OH⁸⁺ at a bond length of 2.5, lowest δ state: finding a lower bound with a short, complete proof

An electron moves around two fixed nuclei on the z axis: A, of charge 8, at z = −1.25, and B, of charge 1, at z = 1.25. Its distances are a from A and b from B. E is the lowest level with angular momentum 2 about the z axis. In atomic units, without the constant Coulomb energy between A and B,
  H = −∇²/2 + V, with V = −8/a − 1/b.
A large variational calculation gives E ≈ −3.92523 (computed), and the continuum for this symmetry starts at 0. The task is to prove a lower bound without a basis set, and to find an upper bound.

Use the prolate spheroidal coordinates λ = 2(a + b)/5 and μ = 2(a − b)/5, and let p = λ² − μ², so that λ ≥ 1, −1 ≤ μ ≤ 1 and V = 28μ/(5p) − 36λ/(5p). The lowest state is unique and has no nodes beyond those that its symmetry forces, so it is χ times a function of λ and μ, where χ = (x + iy)². As ∇²χ = 0, ∇²(χf) = χΔf, where Δf = ∇²f + 2∇χ·∇f/χ. Then
  |∇λ|² = 16(λ² − 1)/(25p), |∇μ|² = 16(1 − μ²)/(25p), ∇λ·∇μ = 0, Δλ = 96λ/(25p), Δμ = −96μ/(25p).

The local energy of φ = χ exp(−S) is
  W = Hφ/φ = V + ΔS/2 − |∇S|²/2.
For any state ψ of this form, integration by parts gives ⟨ψ|H − W|ψ⟩ = ∫|∇ψ − ψ∇φ/φ|²/2 ≥ 0, so E ≥ inf W (Barta's inequality). Here S must be finite inside the region. It may have cusps, but no kink across a surface, which would add a delta function to W. To be checked by hand, the proof must be short, so allow at most 20 terms in the numerator of W minus a constant, as one fraction in λ and μ. Limits are for ε → 0⁺. Proved bounds are rounded outwards, the window comes from the printed bounds, and its percentage is rounded up.

A beam search adds simple terms to S one at a time, within that limit, with constants sized from the variational calculation. At each step it keeps up to three forms of S, judged by their gap to the computed E and the length of the numerator, and in all it tries about 60. The steps below retrace the winning form, and show in hindsight that all but the last fall short of the final bound. Each new term is compared with others that are picked afterwards, from those that do clearly worse, or from the best few of those that are too long for the search.

Start with S = αλ + βμ, for which
  W = −8α²(λ² − 1)/(25p) − 8β²(1 − μ²)/(25p) + 12(4α − 15)λ/(25p) + 4(35 − 12β)μ/(25p).
A search over simple configurations finds a few that bound inf W from above.
  At λ = 1.5, μ = 1 (on the axis, 0.63 from B), W is W₁ = −8α²/25 + 288α/125 − 192β/125 − 104/25.
  At λ = 1.5, μ = −1 (on the axis, 0.63 from A), W is W₂ = −8α²/25 + 288α/125 + 192β/125 − 328/25.
So inf W ≤ W₁/2 + W₂/2 = −8α²/25 + 288α/125 − 216/25 = −2808/625 − 8(5α − 18)²/625. Whatever the coefficients, that is at most −4.49.

Some candidates for a term γf, with all the coefficients optimized (computed):
  f | terms in the numerator | best γ | inf W
  ln(2 − μ) | 11 | 1.1 | −3.94
  μ²/(3 + λ) | 24 | −0.94 | −3.97
  μ²/(1 + μ²) | 21 | −0.62 | −4.02
  1/(2 + μ) | 17 | −1.2 | −4.03
Another candidate within the limit, 1/(2 − μ), does better at this step. But the winning form has f = ln(2 − μ), for which Δf = (96μ/(2 − μ) − 16(1 − μ²)/(2 − μ)²)/(25p), so that S = αλ + βμ + γ ln(2 − μ) and
  W = −8α²(λ² − 1)/(25p) + 12(4α − 15)λ/(25p) + 4(35 − 12β)μ/(25p) + 48γμ/(25p(2 − μ)) − 8γ(1 − μ²)/(25p(2 − μ)²) − 8(1 − μ²)(β − γ/(2 − μ))²/(25p).
A search over simple configurations finds a few that bound inf W from above.
  At λ = 1.5, μ = −0.5 (1.3 from A), W is W₁ = −α²/5 − 3β²/25 + 12βγ/125 − 12γ²/625 + 36α/25 + 12β/25 − 132γ/625 − 34/5.
  At λ = 1.5, μ = −0.75 (0.94 from A), W is W₂ = −32α²/135 − 56β²/675 + 448βγ/7425 − 896γ²/81675 + 128α/75 + 64β/75 − 5248γ/16335 − 80/9.
  At λ = 2.5, μ = 0 (in the midplane), W is W₃ = −168α²/625 − 32β²/625 + 32βγ/625 − 8γ²/625 + 96α/125 − 8γ/625 − 72/25.
  At λ = 2, μ = 1 (on the axis, 1.3 from B), W is W₄ = −8α²/25 + 32α/25 − 16β/25 + 16γ/25 − 44/15.
So inf W ≤ 11W₁/25 + W₂/2 + W₃/25 + W₄/50 = −94361α²/421875 − 40639β²/421875 + 345524βγ/4640625 − 147476γ²/10209375 + 14468α/9375 + 1172β/1875 − 2463284γ/10209375 − 42808/5625, which is concave. Whatever the coefficients, that is at most −3.9339.

Some candidates for a term δf, with all the coefficients optimized (computed):
  f | terms in the numerator | best δ | inf W
  λμ² | 20 | 0.012 | −3.9356
  λμ | 14 | no gain (meaning under about 1% of what is left to gain)
  ln(5 + λ²) | 27 | 0.32 | −3.9307
  μ⁵ | 19 | −0.0026 | −3.9362
  ln(1 + λ) | 16 | −0.23 | −3.9294
  ln(2 + μ) | 13 | −0.051 | −3.9356
  μ²/(2 + λ) | 38 | 0.083 | −3.9346
The winning form has f = ln(1 + λ), for which Δf = (96λ/(1 + λ) − 16(λ² − 1)/(1 + λ)²)/(25p), so that S = αλ + βμ + γ ln(2 − μ) + δ ln(1 + λ).
The optimum has α ≈ 3.50, β ≈ 3.67, γ ≈ 1.12 and δ ≈ −0.235. To leave room to round the coefficients, aim for E ≥ −3.93. No short proof of that is found, so settle for E ≥ −3.931.

Round the coefficients to fractions one at a time, optimizing the rest again. Repeat with larger denominators, and keep the shortest proof found. With S = 3.5025λ + 3.665μ + 1.115 ln(2 − μ) − 0.235 ln(1 + λ),
  p(V + 3.931) = 3.931λ² − 7.2λ + 5.6μ − 3.931μ²
  pΔS/2 = 6.7248λ − 0.4512λ/(1 + λ) + 0.0752(λ² − 1)/(1 + λ)² − 7.0368μ + 2.1408μ/(2 − μ) − 0.3568(1 − μ²)/(2 − μ)²
  p|∇S|²/2 = 0.32(3.5025 − 0.235/(1 + λ))²(λ² − 1) + 0.32(1 − μ²)(3.665 − 1.115/(2 − μ))²
The variables separate, as p(W + 3.931) = F + G with
  F = −0.4752λ + 3.931λ² − 0.4512λ/(1 + λ) + 0.0752(λ² − 1)/(1 + λ)² − 0.32(3.5025 − 0.235/(1 + λ))²(λ² − 1)
  G = −1.4368μ − 3.931μ² + 2.1408μ/(2 − μ) − 0.3568(1 − μ²)/(2 − μ)² − 0.32(1 − μ²)(3.665 − 1.115/(2 − μ))²
Numerically, F is lowest near λ = 1.27, at 3.22744, and G near μ = 1.00, at −3.22700. As p > 0, it is enough to prove F ≥ 3.2272 and G ≥ −3.2272.
Clearing the denominators of F,
  N = 500000(1 + λ)(F − 3.2272) = 57049 − 85235λ + 28487λ² + 2699λ³
Put λ = 1 + w, with w ≥ 0. Then
  N = 3000 − 20164w + 36584w² + 2699w³
Rounding each coefficient down gives N ≥ 10Q, where
  Q = 300 − 2020w + 3650w² + 269w³
    Its terms come closest to cancelling near w = 0.28, so try simple squares, including some that are small there, and choose among them by linear programming:
    = 73(2 − 7w)² + 8 + 24w + 73w² + 269w³
Clearing the denominators of G,
  M = 125000(2 − μ)²(3.2272 + G) = 23951 + 25438μ − 58940μ² − 36338μ³ + 45914μ⁴
Put μ = 2v − 1, with 0 ≤ v ≤ 1. Then
  M = 21825 − 298704v + 1302232v² − 1759952v³ + 734624v⁴ = 500(1 − 7v + 6v²)²(43 + v) + 13080v³(1 − v²) + 4(1 − v)³(225 + 2022v + 1330v²)/3 + 9440v²(1 − v³)/3 + 25
In the final forms, every term is a product of squares and of factors that are nonnegative in the allowed ranges, so W ≥ −3.931 everywhere, and E ≥ −3.931.

For an upper bound, try ψ = χP exp(−S), with S = αλ and P a polynomial. With the parameters optimized (computed), a constant polynomial gives −2.82130. Add up to three more terms, one at a time, for as long as each closes at least 5% of the gap to the computed E and leaves the working short.
For the first of them, 10 candidates are tried. The best, and a few of those that do clearly worse, would give:
  λ²μ²: −2.83583
  λ: −2.82187
  μ: −3.44667
  λμ: −3.41368
Keep μ.
The other nine are tried for the next term, and are listed in the same way:
  μ⁴: −3.70969
  μ³: −3.45589
  μ²: −3.77461
Keep μ².
The other eight are tried for the next term, and are listed in the same way:
  λ: −3.77461
  μ³: −3.89379
  λ³: −3.77461
  λμ²: −3.77461
  λ²μ²: −3.77461
Keep μ³.

Take S = 10λ/3 and P = 2 − 7μ + 17μ² − 16μ³. By the variational principle E ≤ ⟨WP² + |∇P|²/2⟩/⟨P²⟩, where ⟨X⟩ is the mean of X with weight |χ|² exp(−2S). Here
  W = V + ΔS/2 − |∇S|²/2 = 4(40 − 9λ + 63μ − 40λ²)/(45p)
  P² = 4 − 28μ + 117μ² − 302μ³ + 513μ⁴ − 544μ⁵ + 256μ⁶
  |∇P|²/2 = 8(49 − 476μ + 1779μ² − 2788μ³ + 476μ⁴ + 3264μ⁵ − 2304μ⁶)/(25p)
The volume element times |χ|² is proportional to (1 − μ²)²(λ² − 1)²(λ² − μ²), with μ from −1 to 1 and λ from 1 to ∞. Every integrand is then a polynomial times exp(−kλ), and the integrals Aₙ of λⁿ exp(−kλ) obey Aₙ = A₀ + nAₙ₋₁/k.
With the exact means, ⟨P²⟩ ≈ 44.81733 and ⟨WP² + |∇P|²/2⟩ ≈ −174.4490, which proves E ≤ −3.89244.

Together, −3.931 ≤ E ≤ −3.89244, a window of 0.03856. The continuum for this symmetry starts at 0, so the state is bound, and the window is at most 1.0% of its binding energy.